A one-dimensional mixture of four Bose gases and one Fermi gas with contact repulsion

Spinless particles fill an infinite line, with ħ = 1, total density 1 and pair potentials λc δ(x − x′). We bound the ground-state energy per particle, E, at λ = 0.02, 0.1, 0.5 and 10.

Species | Density | Mass | c with A | c with B | c with C | c with D | c with E
A (boson) | 0.3 | 1 | 3 | 1 | 3 | 0 | 1
B (boson) | 0.1 | 4 | 1 | 5 | 2 | 1 | 3
C (boson) | 0.3 | 0.5 | 3 | 2 | 4 | 1 | 0
D (boson) | 0.2 | 4 | 0 | 1 | 1 | 6 | 3
E (fermion) | 0.1 | 4 | 1 | 3 | 0 | 3 | –

Bounds on E and e(γ) are rounded outwards (lower ones down, upper ones up). Gaps come from the printed numbers.

A Lieb–Liniger gas of density n, inverse mass μ and coupling g has the energy density μn³e(γ)/2, with γ = g/(μn). Here e rises from γ at weak coupling to π²/3, and is enclosed from its integral equation, at the unrounded γ. The lowest state of any symmetry is bosonic, so this is a lower bound for any set of species that share μ and g. Split H into such pieces, where the μ's of those that hold a species add to at most its 1/mass, and the g's of those that hold a pair to at most its λc. The pieces' energies add to a lower bound. Like fermions never meet, so their coupling counts as ∞.

λ | Piece | n | μ | g | γ | e(γ) ≥ | Energy
0.02 | ABC | 0.7 | 0.13 | 0.02 | 0.220 | 0.1791 | 0.003993
0.02 | BCD | 0.6 | 0.074 | 0.02 | 0.450 | 0.3351 | 0.002678
0.02 | AC | 0.6 | 0.87 | 0.04 | 0.0766 | 0.06800 | 0.006389
0.02 | BE | 0.2 | 0.046 | 0.06 | 6.52 | 1.985 | 0.000365
0.02 | DE | 0.3 | 0.11 | 0.06 | 1.82 | 0.9853 | 0.001463
0.02 | D | 0.2 | 0.066 | 0.04 | 3.03 | 1.359 | 0.000359
0.02 | E | 0.1 | 0.094 | ∞ | ∞ | 3.289 | 0.000155
So E ≥ 0.01540. Unused coupling: AE 0.02.
0.1 | ABC | 0.7 | 0.16 | 0.1 | 0.893 | 0.5855 | 0.01607
0.1 | BCD | 0.6 | 0.09 | 0.1 | 1.85 | 0.9976 | 0.00970
0.1 | AC | 0.6 | 0.84 | 0.2 | 0.397 | 0.3008 | 0.02729
0.1 | DE | 0.3 | 0.156 | 0.3 | 6.41 | 1.972 | 0.00415
0.1 | D | 0.2 | 0.004 | 0.2 | 250 | 3.237 | 0.00005
0.1 | E | 0.1 | 0.094 | ∞ | ∞ | 3.289 | 0.00015
So E ≥ 0.0574. Unused coupling: AE 0.1, BB 0.3, BE 0.3.
0.5 | ABC | 0.7 | 0.22 | 0.5 | 3.25 | 1.414 | 0.0534
0.5 | BCD | 0.6 | 0.03 | 0.095 | 5.28 | 1.813 | 0.0059
0.5 | AC | 0.6 | 0.78 | 1 | 2.14 | 1.096 | 0.0923
0.5 | CD | 0.5 | 0.18 | 0.31 | 3.44 | 1.462 | 0.0164
0.5 | DE | 0.3 | 0.0397 | 1.5 | 126 | 3.187 | 0.0017
0.5 | C | 0.3 | 0.79 | 0.095 | 0.401 | 0.3034 | 0.0032
0.5 | D | 0.2 | 0.0003 | 1.095 | 18300 | 3.288 | 4×10⁻⁶
0.5 | E | 0.1 | 0.2103 | ∞ | ∞ | 3.289 | 0.0003
So E ≥ 0.173. Unused coupling: AE 0.5, BB 1.905, BC 0.405, BD 0.405, BE 1.5, CD 0.095.
10 | ABC | 0.7 | 0.25 | 9.5 | 54.3 | 3.060 | 0.1312
10 | AC | 0.6 | 0.75 | 20.5 | 45.6 | 3.019 | 0.2445
10 | CD | 0.5 | 0.25 | 5 | 40.0 | 2.984 | 0.0466
10 | C | 0.3 | 0.75 | 5 | 22.2 | 2.773 | 0.0281
10 | E | 0.1 | 0.25 | ∞ | ∞ | 3.289 | 0.0004
So E ≥ 0.450. Unused coupling: AB 0.5, AE 10, BB 40.5, BC 10.5, BD 10, BE 30, CD 5, DD 55, DE 30.

From above, a group of species shares one Lieb–Liniger wavefunction, with μ averaged over its particles and g over its pairs. Groups that overlap are independent, and add the mean field λc n n′ for each two of their species. Separate domains divide the line; n is then the density inside one, and its energy is weighted by its share.

λ | Group | Domain (share) | n | μ | g | γ | e(γ) ≤ | Energy
0.02 | AC | 1 (1) | 0.6 | 1.5 | 0.065 | 0.0722 | 0.06433 | 0.010421
0.02 | B | 1 (1) | 0.1 | 0.25 | 0.1 | 4.00 | 1.585 | 0.000198
0.02 | D | 1 (1) | 0.2 | 0.25 | 0.12 | 2.40 | 1.182 | 0.001182
0.02 | E | 1 (1) | 0.1 | 0.25 | ∞ | ∞ | 3.290 | 0.000411
Mean field adds 0.005800, so E ≤ 0.01802.
0.1 | A | 1 (0.53) | 30/53 | 1 | 0.3 | 0.530 | 0.3843 | 0.01847
0.1 | B | 1 (0.53) | 10/53 | 0.25 | 0.5 | 10.6 | 2.352 | 0.00105
0.1 | D | 1 (0.53) | 20/53 | 0.25 | 0.6 | 6.36 | 1.966 | 0.00700
0.1 | C | 2 (0.47) | 30/47 | 2 | 0.4 | 0.313 | 0.2453 | 0.02998
0.1 | E | 2 (0.47) | 10/47 | 0.25 | ∞ | ∞ | 3.290 | 0.00186
Mean field adds 0.00943, so E ≤ 0.0678.
0.5 | A | 1 (0.53) | 30/53 | 1 | 1.5 | 2.65 | 1.256 | 0.0604
0.5 | BD | 1 (0.53) | 30/53 | 0.25 | 11/6 | 13.0 | 2.484 | 0.0298
0.5 | C | 2 (0.47) | 30/47 | 2 | 2 | 1.57 | 0.8892 | 0.1087
0.5 | E | 2 (0.47) | 10/47 | 0.25 | ∞ | ∞ | 3.290 | 0.0019
Mean field adds 0.0283, so E ≤ 0.230.
10 | A | 1 (0.41) | 30/41 | 1 | 30 | 41.0 | 2.992 | 0.2403
10 | D | 1 (0.41) | 20/41 | 0.25 | 60 | 492 | 3.264 | 0.0194
10 | B | 2 (0.09) | 10/9 | 0.25 | 50 | 180 | 3.218 | 0.0497
10 | C | 3 (0.5) | 0.6 | 2 | 40 | 33.3 | 2.930 | 0.3164
10 | E | 3 (0.5) | 0.2 | 0.25 | ∞ | ∞ | 3.290 | 0.0016
So E ≤ 0.628.

Method | λ = 0.02 | λ = 0.1 | λ = 0.5 | λ = 10
E ≥, pieces of one species (0.04 s per λ) | 0.00708 | 0.0243 | 0.066 | 0.130
E ≥, pieces of up to two species (0.2 s) | 0.01402 | 0.0520 | 0.159 | 0.416
E ≥, pieces of up to three species (0.2 s) | 0.01540 | 0.0574 | 0.173 | 0.450
E ≥, pieces of up to four species (0.2 s) | 0.01540 | 0.0574 | 0.173 | 0.450
E ≥, pieces of up to five species (0.2 s) | 0.01540 | 0.0574 | 0.173 | 0.450
E ≤, all independent | 0.01829 | 0.0804 | 0.347 | 5.731
E ≤, one group | 1.64494 | 1.6450 | 1.645 | 1.645
E ≤, all apart | 0.04477 | 0.1535 | 0.447 | 1.195
E ≤, best grouping | 0.01802 | 0.0678 | 0.230 | 0.628
best gap/upper bound | 15% | 15% | 25% | 28%